Anisotropic Rabi model: lowest level of a sector

A doublet (σz = ±1, σ₊ = σ₋† = |↑⟩⟨↓|) couples to an untruncated oscillator a. In units of a's quantum,
H = a†a + 1.5σz + (aσ₊ + a†σ₋) + 0.2(a†σ₊ + aσ₋).
Enclose the lowest energy E among the states that H connects to |0,↓⟩ (no quanta).

Bounds are rounded outwards (lower ones down, upper ones up). Gaps, misses and percentage errors come from the printed numbers.

aσ₊ annihilates |0,↓⟩, and a†σ₊ and a†σ₋ alternately generate |0,↓⟩, |1,↑⟩, |2,↓⟩, |3,↑⟩, |4,↓⟩, …. In this chain d(n) = ⟨n|H|n⟩ and β(n) = ⟨n−1|H|n⟩², counting sites from 0.
|2j,↓⟩: d(2j) = 2j − 1.5, β(2j) = 2j.
|2j+1,↑⟩: d(2j+1) = (2j+1) + 1.5 = 2j + 2.5, β(2j+1) = 0.04(2j+1).
Thus d = −1.5, 2.5, 0.5, 4.5, 2.5, 6.5, 4.5, 8.5, … and β = 0, 0.04, 2, 0.12, 4, 0.2, 6, 0.28, ….

For any weight q > 0, a link can lower the energy by at most qψ(n)² + (β/q)ψ(n−1)², by a completed square. So H ≥ diag R, with R(n) = d(n) − q(n) − β(n+1)/q(n+1) and q(0) = 0. The weights q(2j) = 2j and q(2j+1) = 2j+1 give
R(2j) = 2j − 1.5 − 2j − 0.04 = −1.54,
R(2j+1) = 2j + 2.5 − (2j+1) − 1 = 0.5.
So R = −1.54, 0.5, −1.54, 0.5, −1.54, … and E ≥ R(0) = −1.54.

Now keep sites 0 to 3 exact. For the tail, q(2j) = 0.8(2j) and q(2j+1) = 0.8(2j+1) give
R(2j) = 2j − 1.5 − 0.8(2j) − 0.05 = 0.4j − 1.55,
R(2j+1) = 2j + 2.5 − 0.8(2j+1) − 1.25 = 0.4j + 0.45.
Beyond site 3, R(n) ≥ R(4) = −0.75 ≥ x = −1.5135, so there the pivots of H − x, eliminated inwards by p(n) = d(n) − x − β(n+1)/p(n+1), are at least q(n). From q(4) = 3.2, rounding down:
p(3): 6.0135 − 4/3.2 → 4.7635
p(2): 2.0135 − 0.12/4.7635 → 1.9883
p(1): 4.0135 − 2/1.9883 → 3.0076
p(0): 0.0135 − 0.04/3.0076 → 0.0002
All are positive, so E ≥ −1.5135. The state ψ = (50, −3, 2) has Σψ² = 2513 and Σdψ² = −3750 + 22.5 + 2 = −3725.5, and the links subtract 2(150√0.04 + 6√2) ≥ 76.97, so ⟨H⟩ ≤ (−3725.5 − 76.97)/2513 ≤ −1.5131.

The coupling lowers the level by S = d(0) − E ≈ 0.0133. Each row is a separate certificate, whose pivots keep more digits than the worked ones.
last site kept | lower (pivots) | upper (chain cut there) | gap/S | time
1 | −1.5145 | −1.5099 | 0.35 | 3 ms
2 | −1.51336 | −1.51324 | 0.0090 | 3 ms
3 | −1.513301 | −1.513289 | 9.0e-4 | 3 ms
4 | −1.51329819 | −1.51329805 | 1.1e-5 | 3 ms
5 | −1.513298135 | −1.513298122 | 9.8e-7 | 3 ms

The bound −1.54 misses by 201% of S, of which 34% is ⟨R⟩ − R(0) and 66% the dropped squares. Uncertified, ⟨a†a⟩ ≈ 0.00887 and ⟨σz⟩ ≈ −0.991.

Second-order perturbation theory about site 0 gives −1.5 − 0.04/4 ≈ −1.51000, which is too high by 25% of S. Fourth order adds (0.04/4²)(0.04/4 − 2/2) ≈ −0.00248, and the sum, −1.51248, is too high by 6.2% of S. Without the odd links (rotating-wave approximation) the lowest level is the unpaired |0,↓⟩, at −1.5, which is too high by 100% of S.

With the couplings scaled by λ, new round weights, and the miss and S taken from each row's upper bound:
λ | bound from the least R | E | its miss/S
0.25 | −1.502500 | [−1.500635, −1.500634] | 294%
0.5 | −1.51000 | [−1.50267, −1.50266] | 276%
1.5 | −1.5900 | [−1.5507, −1.5506] | 78%
2 | −1.9000 | [−1.8085, −1.8084] | 30%
3 | −6.58 | [−3.49, −3.48] | 157%